Bounds on the width of the lowest band of a planar rotor in the potential −5 cos φ − 2 cos 6φ

A planar rotor has H = (n − g)² + V in units of its rotational constant, with V = −5 cos φ − 2 cos 6φ and n = −i d/dφ on functions of period 2π. A flux of g quanta threads its ring. Bound the width of the lowest band, Δ, which is the ground energy at g = ½ minus that at g = 0.

Bounds, including derived ones, are rounded outwards (lower ones down, upper ones up). The relative width of Δ's interval comes from the printed numbers.

Gauging g away makes ψ periodic at g = 0 and antiperiodic at g = ½. Let E₀ be the lowest periodic level, and E₊ and E₋ the lowest even and odd antiperiodic ones, so that Δ = min(E₊, E₋) − E₀. In z = cos φ, V = −64z⁶ + 96z⁴ − 36z² − 5z + 2. Each of these states has the sign of a known function G, so μₜ = ∫zᵗ Gψ dφ are moments of a positive measure (Handy and Bessis). Write (H − E)Gh = GR, with primes for d/dz. Then ∫GRψ = 0 for h = zᵗ is their recursion, and their Hankel minors are nonnegative.
For E₀, with G = 1 and μ₀ = 1:
  R = (z² − 1)h″ + zh′ + (−64z⁶ + 96z⁴ − 36z² − 5z + 2 − E)h
  −64μₜ₊₆ + 96μₜ₊₄ − 36μₜ₊₂ − 5μₜ₊₁ + [(t² + 2) − E]μₜ − t(t − 1)μₜ₋₂ = 0
  μ₆ = (2 − E − 5μ₁ − 36μ₂ + 96μ₄)/64
  μ₇ = (3μ₁ − Eμ₁ − 5μ₂ − 36μ₃ + 96μ₅)/64
  μ₈ = (2 − 3E − 15μ₁ − 96μ₂ − 2Eμ₂ − 10μ₃ + 216μ₄)/128
  μ₄μ₆ − μ₅² = (2μ₄ − Eμ₄ − 5μ₁μ₄ − 36μ₂μ₄ + 96μ₄² − 64μ₅²)/64 ≥ 0
For E₊, with G = cos(φ/2) and μ₀ = 1:
  R = (z² − 1)h″ + (2z − 1)h′ + (−64z⁶ + 96z⁴ − 36z² − 5z + 2.25 − E)h
  −64μₜ₊₆ + 96μₜ₊₄ − 36μₜ₊₂ − 5μₜ₊₁ + [0.25(4t² + 4t + 9) − E]μₜ − tμₜ₋₁ − t(t − 1)μₜ₋₂ = 0
  μ₆ = (9 − 4E − 20μ₁ − 144μ₂ + 384μ₄)/256
  μ₇ = (−4 + 17μ₁ − 4Eμ₁ − 20μ₂ − 144μ₃ + 384μ₅)/256
  μ₈ = (11 − 12E − 76μ₁ − 366μ₂ − 8Eμ₂ − 40μ₃ + 864μ₄)/512
  μ₄μ₆ − μ₅² = (9μ₄ − 4Eμ₄ − 20μ₁μ₄ − 144μ₂μ₄ + 384μ₄² − 256μ₅²)/256 ≥ 0
For E₋, with G = sin(φ/2) and μ₀ = 1:
  R = (z² − 1)h″ + (2z + 1)h′ + (−64z⁶ + 96z⁴ − 36z² − 5z + 2.25 − E)h
  −64μₜ₊₆ + 96μₜ₊₄ − 36μₜ₊₂ − 5μₜ₊₁ + [0.25(4t² + 4t + 9) − E]μₜ + tμₜ₋₁ − t(t − 1)μₜ₋₂ = 0
  μ₆ = (9 − 4E − 20μ₁ − 144μ₂ + 384μ₄)/256
  μ₇ = (4 + 17μ₁ − 4Eμ₁ − 20μ₂ − 144μ₃ + 384μ₅)/256
  μ₈ = (11 − 12E − 44μ₁ − 366μ₂ − 8Eμ₂ − 40μ₃ + 864μ₄)/512
  μ₄μ₆ − μ₅² = (9μ₄ − 4Eμ₄ − 20μ₁μ₄ − 144μ₂μ₄ + 384μ₄² − 256μ₅²)/256 ≥ 0

An h with R > 0 contradicts this, and so excludes E. For G = 1 and E = −3.4,
  h = −z⁸ − 3z⁷ + 4z⁵ + 1.2z⁴ − 1.6z³ − 1.7z² − 1.6z − 0.58
  h′ = −8z⁷ − 21z⁶ + 20z⁴ + 4.8z³ − 4.8z² − 3.4z − 1.6
  h″ = −56z⁶ − 126z⁵ + 80z³ + 14.4z² − 9.6z − 3.4
  R = 64z¹⁴ + 192z¹³ − 96z¹² − 544z¹¹ − 40.8z¹⁰ + 599.4z⁹ + 169.6z⁸ − 358.4z⁷ − 133.28z⁶ + 145.6z⁵ + 39.2z⁴ − 36.94z³ − 1.5z² + 2.26z + 0.268
R is positive for −1 < z < 1, with minimum 0.015 at z ≈ 0.583. Here h changes sign at z ≈ −0.554. Kept only where h < 0, so that hR < 0, the test function is a trial state of energy below E, so E₀ < −3.4.
For G = cos(φ/2) and E = −4,
  h = z⁶ − 1.4z⁴ + 0.8z² + 0.32
  h′ = 6z⁵ − 5.6z³ + 1.6z
  h″ = 30z⁴ − 16.8z² + 1.6
  R = −64z¹² + 185.6z¹⁰ − 221.6z⁸ − 5z⁷ + 154.97z⁶ + z⁵ − 64.83z⁴ + 1.6z³ + 15.08z² − 3.2z + 0.4
R is positive for −1 < z < 1, with minimum 0.012 at z ≈ 0.795. As h > 0 too, the local energy E + R/h exceeds E, and E₊ > −4 (Barta).
The table has the best bounds found as more moments are used, each with an exactly checked h. Diagonalization guides the search for E.

moments up to | E₀ | E₊ | E₋ | Δ | seconds
z⁶ | [−7.1, 6.4] | [−6.8, 6.7] | [−6.8, 6.7] | ≤ 13.8 | 0.1
z⁸ | [−5.7, −1.4] | [−5.6, −1.4] | [−3.0, 1.7] | ≤ 4.3 | 0.1
z¹⁰ | [−5.4, −1.5] | [−5.0, −1.6] | [−2.6, 0.9] | ≤ 3.8 | 0.1
z¹² | [−4.00, −2.6] | [−3.85, −3.0] | [−1.6, 0.4] | ≤ 1 | 0.2
z¹⁶ | [−3.601, −3.502] | [−3.588, −3.512] | [−0.659, −0.600] | ≤ 0.089 | 0.2
z²⁰ | [−3.5527, −3.5509] | [−3.5524, −3.5510] | [−0.62832, −0.62740] | ≤ 0.0017 | 0.4
z²⁴ | [−3.55187, −3.55175] | [−3.551733, −3.551681] | [−0.62795, −0.62778] | [0.000017, 0.000189] | 0.6
z²⁸ | [−3.5518108, −3.5518086] | [−3.5517085, −3.5517070] | [−0.62786114, −0.62786016] | [0.0001001, 0.0001038] | 0.9
z³² | [−3.551809725, −3.551809709] | [−3.551707722, −3.551707713] | [−0.627860644, −0.627860637] | [0.000101987, 0.000102012] | 1

The last interval for Δ has a width of 2.5×10⁻⁴ times its midpoint. At g = ½ the ground state is even about φ = 0 in this gauge, and the first excitation energy lies in [2.923847069, 2.923847085].

The same method gives Δ as the moment of inertia is scaled, with V and the unit of energy kept. The factors 2 and 3 were not tried, as diagonalization gives too small a Δ there.

factor | Δ
0.5 | [0.00494435, 0.00494492]
1 | [0.000101987, 0.000102012]